⁶⁵Zn in the p3/2–f5/2–p1/2 shell model with a surface delta force, spin 7/2

⁶⁵Zn is modelled as two protons and seven neutrons outside an inert ⁵⁶Ni core, in the finite basis of the orbits 1p3/2, 0f5/2 and 1p1/2 at ε = 0, 0.8 and 1.1 MeV. They interact only through the surface delta force −4πA δ(Ω₁₂), with all radial integrals set to 1 and A = 0.25 MeV. Bound E, the lowest of the 1,188 levels with spin I = 7/2.

Bounds are rounded outwards (lower ones down, upper ones up). Gaps come from the printed numbers, and each set of other percentages is rounded to sum to 100%, counting any unlisted rest.

Diagonal elements of the interaction V, in MeV:
p3/2–p3/2, J = 0…3: −0.50, −0.30, −0.10, −0.30
p3/2–f5/2, J = 1…4: −0.90, −0.36, −0.19, −0.36 (T = 0) and 0, −0.09, 0, −0.29 (T = 1)
p3/2–p1/2, J = 1, 2: −0.50, −0.30 (T = 0) and 0, −0.20 (T = 1)
f5/2–f5/2, J = 0…5: −0.75, −0.41, −0.17, −0.23, −0.07, −0.36
f5/2–p1/2, J = 2, 3: −0.20, −0.50 (T = 0) and −0.30, 0 (T = 1)
p1/2–p1/2, J = 0, 1: −0.25, −0.25
Between J = 0 pairs in p3/2, f5/2, p1/2, V ≈ [−0.50, −0.61, −0.35; −0.61, −0.75, −0.43; −0.35, −0.43, −0.25].

Average over all determinants of protons (p3/2)², neutrons (p3/2)⁴ (f5/2)³. Pair counts times means of the unrounded V, isospin 0 then 1, are 5·(−0.300) + 10·(−0.167) for p3/2–p3/2, 3·(−0.375) + 15·(−0.125) for p3/2–f5/2 and 3·(−0.150) for f5/2–f5/2. With Σε = 2.4, this centroid, taken without regard to spin, is −4.22.

H is the sum over 36 pairs of V + (ε₁ + ε₂)/8, whose lowest eigenvalues, with their (J, T), are at least −1.362 (0, 1), −1.359 (1, 0), −0.757 (1, 0) and −0.716 (2, 0). So E ≥ 36·(−1.362) ≥ −49.04. By Sasaki's bound one pair state holds at most (9 − 1)/2 = 4 pairs, so filling the multiplets gives E ≥ 12·(−1.362) + 12·(−1.359) + 12·(−0.757) ≥ −41.74.

Minimizing ⟨H⟩ over two-body density matrices that obey necessary conditions gives a lower bound. Coupled to good angular momentum, the matrix has 63 entries, with ⟨I²⟩ = 63/4 (which fixes the spin only on average) and ⟨T²⟩ ≥ 35/4. D, Q and G require ⟨O†O⟩ ≥ 0 for O = aa, a†a† and a†a, and T1 and T2 require ⟨O†O + OO†⟩ ≥ 0 for a†a†a† and a†a†a, in blocks labelled by the rank and isospin of O. Where a row's optimum clearly violates a block not yet imposed, one is named. The last row gives up isospin averaging, to fix exactly Z = 2 valence protons.
conditions | blocks, largest size | E ≥ | gap | violated eigenvalue | time
D | 10, 5 | −30.29 | 1210% | G(1, 0): −2.4 | 30 ms
DQ | 20, 5 | −30.29 | 1210% | G(1, 0): −2.4 | 50 ms
DG | 22, 8 | −10.30 | 206% | T2(1/2, 1/2): −0.22 | 70 ms
DQG | 32, 8 | −10.30 | 206% | T2(1/2, 1/2): −0.22 | 90 ms
+T1 | 45, 22 | −10.14 | 197% | T2(1/2, 1/2): −0.19 | 0.2 s
+T2 | 60, 66 | −7.98 | 89% | – | 0.9 s
+sharp Z | 64, 130 | −6.86 | 33% | – | 13 s
From above, diagonalization (3,663 states, 0.2 s) gives −6.21. So −6.86 ≤ E ≤ −6.21 MeV, with the lower bound from the +sharp Z row, whose own certificate isn't printed. Gaps to that upper bound are shares of 1.99 MeV, the trial state's gain below the centroid.

In the trial state, the DQG certificate's squares make up its gap of 4.09 MeV (G 77%, D 23%). Of its 12 G blocks, these matter most. Listed, from unrounded values, are the lowest eigenvalue at the DQ optimum, the MeV lost if the block is dropped, its squares' value in the trial state, and the main transitions in its leading square (where that is well determined).
block | eigenvalue | loss | value | transitions
(1, 0) | −2.44 | 3.9 | 0.21 | 63% f5/2→p3/2, 14% p3/2→p3/2, 11% p1/2→p1/2
(3, 0) | −2.10 | 1.6 | 0.69 | 35% p1/2→f5/2, 28% f5/2→f5/2, 18% f5/2→p1/2
(2, 0) | −2.27 | 0.97 | 0.41 | 47% f5/2→p3/2, 17% p1/2→p3/2, 11% p1/2→f5/2
(2, 1) | −0.50 | 0.88 | 1.01 | 23% f5/2→p1/2, 22% p1/2→p3/2, 17% f5/2→f5/2
(1, 1) | −0.95 | 0.23 | 0.81 | 36% f5/2→p3/2, 23% p3/2→f5/2, 21% f5/2→f5/2
(0, 0) | 2.15 | 0.0062 | 0.03 | –

The orbits' occupations (uncertified), and the number of pairs in the fullest J = 0 isotriplet:
optimum | p3/2 | f5/2 | p1/2 | pairs
DQ | 3.30 | 4.30 | 1.40 | 21.34
DQG | 3.48 | 4.36 | 1.16 | 1.04
+T1 | 3.50 | 4.33 | 1.17 | 1.43
+T2 | 4.79 | 3.35 | 0.86 | 1.98
diagonalization | 4.82 | 3.22 | 0.96 | 1.53

With ⟨H⟩ ≤ −6.2 (just above the upper bound) added, the last rung proves that the lowest state has, on average, 3.24 to 5.84 nucleons in p3/2, 1.94 to 4.95 in f5/2 and 0.05 to 2.05 in p1/2. So p3/2 holds at least 0.16 fewer than the 6 of simple filling.